Lehmann's and Ritz's bounds from two functions for a quadratic-plus-quartic potential in two dimensions

A particle in two dimensions has H = −∇² + V with V = r⁴/5 − r²/2 (ħ²/2m = 1). E₀ < E₁ < … are its levels among radial states. Enclose E₀ and E₁ with 2 × 2 matrices.

Bounds, including those on roots, are rounded outwards (lower ones down, upper ones up). Percentage gaps come from the rounded numbers as printed.

Here ∇²ψ = ψ″ + ψ′/r, with weight r.

The harmonic potential V₀ = r² has levels eₙ = 4n + 2. Since
  V − V₀ + 17/6 = r⁴/5 − 3r²/2 + 17/6 = (1/5)(r² − 15/4)² + 1/48 ≥ 0
min–max gives E₂ ≥ 10 − 17/6 = 43/6.

Put K = H − 43/6, and take χ₁ = φ = e^(−r²/2) and χ₂ = r²φ. Then Kχ₁ = (r⁴/5 − 3r²/2 − 31/6)φ and Kχ₂ = (r⁶/5 − 3r⁴/2 − 7r²/6 − 4)φ. Averaging over the normalized φ², ⟨rⁿ⁺²⟩/⟨rⁿ⟩ = (n + 2)/2, so ⟨r²⟩ = 1, ⟨r⁴⟩ = 2, ⟨r⁶⟩ = 6, ⟨r⁸⟩ = 24, ⟨r¹⁰⟩ = 120 and ⟨r¹²⟩ = 720. Then
  A₁₁ = (χ₁, Kχ₁) = ⟨r⁴/5 − 3r²/2 − 31/6⟩ = 2/5 − 3/2 − 31/6 = −94/15
  A₁₂ = (χ₁, Kχ₂) = ⟨r⁶/5 − 3r⁴/2 − 7r²/6 − 4⟩ = 6/5 − 3 − 7/6 − 4 = −209/30
  A₂₂ = (χ₂, Kχ₂) = ⟨r⁸/5 − 3r⁶/2 − 7r⁴/6 − 4r²⟩ = 24/5 − 9 − 7/3 − 4 = −158/15
  B₁₁ = (Kχ₁, Kχ₁) = ⟨r⁸/25 − 3r⁶/5 + 11r⁴/60 + 31r²/2 + 961/36⟩ = 24/25 − 18/5 + 11/30 + 31/2 + 961/36 = 35929/900
  B₁₂ = (Kχ₁, Kχ₂) = ⟨r¹⁰/25 − 3r⁸/5 + 59r⁶/60 + 87r⁴/10 + 433r²/36 + 62/3⟩ = 24/5 − 72/5 + 59/10 + 87/5 + 433/36 + 62/3 = 8351/180
  B₂₂ = (Kχ₂, Kχ₂) = ⟨r¹²/25 − 3r¹⁰/5 + 107r⁸/60 + 19r⁶/10 + 481r⁴/36 + 28r²/3 + 16⟩ = 144/5 − 72 + 214/5 + 57/5 + 481/18 + 28/3 + 16 = 1135/18
and the overlaps are S = [[1, 1], [1, 2]]. A is negative definite, with determinant 15727/900.

Write E = 43/6 − s. Ritz's det(A + sS) = 0 is 900s² − 8220s + 15727 = 0, with roots of at least 6.405 and 2.728. Lehmann's det(B + sA) = 0 is 2830860s² − 27413844s + 59098145 = 0, with roots of at most 6.445 and 3.24. The latter is Ritz's method for 1/K on the vectors Kχ, and gives lower bounds on E₀ and E₁, since K has no third negative level.

So 0.721 ≤ E₀ ≤ 0.762 and 3.926 ≤ E₁ ≤ 4.439, gaps of 1.1% and 14% of the numerical spacing. The uncertified numerical values are 0.7399 and 4.3215.